A Jastrow factor for the transverse-field Ising model on a graph of five sites and five bonds

Each site has a spin ½ with Pauli matrices X, Y, Z, and a string is a product of these. Enclose the lowest eigenvalue E₀ of
  (a) H = −4Z₁Z₂ − 4Z₂Z₃ − Z₂Z₄ − 4Z₃Z₄ − 4Z₄Z₅ − 2X₁ − 3X₂ − 4X₃ − 3X₄ − 2X₅
  (b) H = −2Z₁Z₂ − 4Z₂Z₃ − 2Z₂Z₄ − 2Z₃Z₄ − Z₄Z₅ − 4X₁ − X₂ − 4X₃ − X₄ − 2X₅

Bounds are rounded outwards (lower ones down, upper ones up). Percentages come from the rounded numbers as printed.

(a) Call a bond broken if its ZZ term is positive, and let ψ be the product of a factor x for each broken bond. No off-diagonal element of H is positive, so the least value of Hψ/ψ is a lower bound (Barta). Flipping a spin multiplies ψ by x for each of its bonds that breaks, and by 1/x for each that heals. Divide the size of each ZZ coupling into shares for its first and second site. Then Hψ/ψ is a sum over sites of a field term, the coefficient of X times those factors, and a bond term, the shares of the broken bonds minus those of the others. Each site can be minimized separately. Take
bond | x | shares of its two sites
1–2 | 1/2 | 7/4, 9/4
2–3 | 2/3 | 2, 2
2–4 | 1 | 1/2, 1/2
3–4 | 2/3 | 2, 2
4–5 | 1/2 | 9/4, 7/4
Each line names a site's bonds, and gives its field term plus its bond term for every pattern, in binary order with 1 for broken (00, 01, 10, 11 for two bonds):
  sites 1 (1–2) and 5 (4–5), x = (1/2), shares (7/4): −1 − 7/4, −4 + 7/4; least −11/4
  site 2 (1–2, 2–3, 2–4), x = (1/2, 2/3, 1), shares (9/4, 2, 1/2): −1 − 19/4, −1 − 15/4, −9/4 − 3/4, −9/4 + 1/4, −4 − 1/4, −4 + 3/4, −9 + 15/4, −9 + 19/4; least −23/4
  site 3 (2–3, 3–4), x = (2/3, 2/3), shares (2, 2): −16/9 − 4, −4, −4, −9 + 4; least −52/9
  site 4 (2–4, 3–4, 4–5), x = (1, 2/3, 1/2), shares (1/2, 2, 9/4): −1 − 19/4, −4 − 1/4, −9/4 − 3/4, −9 + 15/4, −1 − 15/4, −4 + 3/4, −9/4 + 1/4, −9 + 19/4; least −23/4
So E₀ ≥ −11/4 − 23/4 − 52/9 − 23/4 − 11/4 = −205/9 ≥ −22.7778.

For an upper bound, take these blocks side by side (unnormalized, with Z = 1 on ↑):
  |↑↑⟩ + 2|↑↓⟩ + |↓↑⟩ + 7|↓↓⟩ on sites 1 and 2, with ⟨X₁⟩ = 6/11, ⟨X₂⟩ = 18/55, ⟨Z₂⟩ = −51/55, ⟨Z₁Z₂⟩ = 9/11
  |↑⟩ + 4|↓⟩ on site 3, with ⟨X₃⟩ = 8/17, ⟨Z₃⟩ = −15/17
  |↑↑⟩ + |↑↓⟩ + 2|↓↑⟩ + 7|↓↓⟩ on sites 4 and 5, with ⟨X₄⟩ = 18/55, ⟨Z₄⟩ = −51/55, ⟨X₅⟩ = 6/11, ⟨Z₄Z₅⟩ = 9/11
A term's mean is the product of its parts' means in the blocks. This gives ⟨H⟩ = −4·(9/11) − 4·(−51/55)·(−15/17) − (−51/55)·(−51/55) − 4·(−15/17)·(−51/55) − 4·(9/11) − 2·(6/11) − 3·(18/55) − 4·(8/17) − 3·(18/55) − 2·(6/11) ≤ −19.9785.

Hence −22.7778 ≤ E₀ ≤ −19.9785, a gap of 14% of the trial energy's depth below the spectrum's mean (at 0). Numerically (uncertified) E₀ ≈ −20.3883, so the lower bound has 85% of the slack.

(b) Take
bond | x | shares of its two sites
1–2 | 2/3 | 7/4, 1/4
2–3 | 3/5 | 1/2, 7/2
2–4 | 2/3 | 1, 1
3–4 | 3/5 | 3/2, 1/2
4–5 | 2/3 | 1/4, 3/4
The site terms are
  site 1 (1–2), x = (2/3), shares (7/4): −8/3 − 7/4, −6 + 7/4; least −53/12
  site 2 (1–2, 2–3, 2–4), x = (2/3, 3/5, 2/3), shares (1/4, 1/2, 1): −4/15 − 7/4, −3/5 + 1/4, −20/27 − 3/4, −5/3 + 5/4, −3/5 − 5/4, −27/20 + 3/4, −5/3 − 1/4, −15/4 + 7/4; least −121/60
  site 3 (2–3, 3–4), x = (3/5, 3/5), shares (7/2, 3/2): −36/25 − 5, −4 − 2, −4 + 2, −100/9 + 5; least −161/25
  site 4 (2–4, 3–4, 4–5), x = (2/3, 3/5, 2/3), shares (1, 1/2, 1/4): −4/15 − 7/4, −3/5 − 5/4, −20/27 − 3/4, −5/3 − 1/4, −3/5 + 1/4, −27/20 + 3/4, −5/3 + 5/4, −15/4 + 7/4; least −121/60
  site 5 (4–5), x = (2/3), shares (3/4): −4/3 − 3/4, −3 + 3/4; least −9/4
So E₀ ≥ −53/12 − 121/60 − 161/25 − 121/60 − 9/4 = −17.14.

For an upper bound, take these blocks side by side:
  2|↑⟩ + 3|↓⟩ on site 1, with ⟨X₁⟩ = 12/13, ⟨Z₁⟩ = −5/13
  |↓↑⟩ + 3|↓↓⟩ on sites 2 and 3, with ⟨X₂⟩ = 0, ⟨Z₂⟩ = −1, ⟨X₃⟩ = 3/5, ⟨Z₃⟩ = −4/5, ⟨Z₂Z₃⟩ = 4/5
  |↑↑⟩ + |↑↓⟩ + 4|↓↑⟩ + 7|↓↓⟩ on sites 4 and 5, with ⟨X₄⟩ = 22/67, ⟨Z₄⟩ = −63/67, ⟨X₅⟩ = 58/67, ⟨Z₄Z₅⟩ = 33/67
This gives ⟨H⟩ = −2·(−5/13)·(−1) − 4·(4/5) − 2·(−1)·(−63/67) − 2·(−4/5)·(−63/67) − 33/67 − 4·(12/13) − 4·(3/5) − 22/67 − 2·(58/67) ≤ −15.9988.

Hence −17.14 ≤ E₀ ≤ −15.9988, a gap of 7.1% of the trial energy's depth below the spectrum's mean (at 0). Numerically E₀ ≈ −16.2908, so the lower bound has 74% of the slack.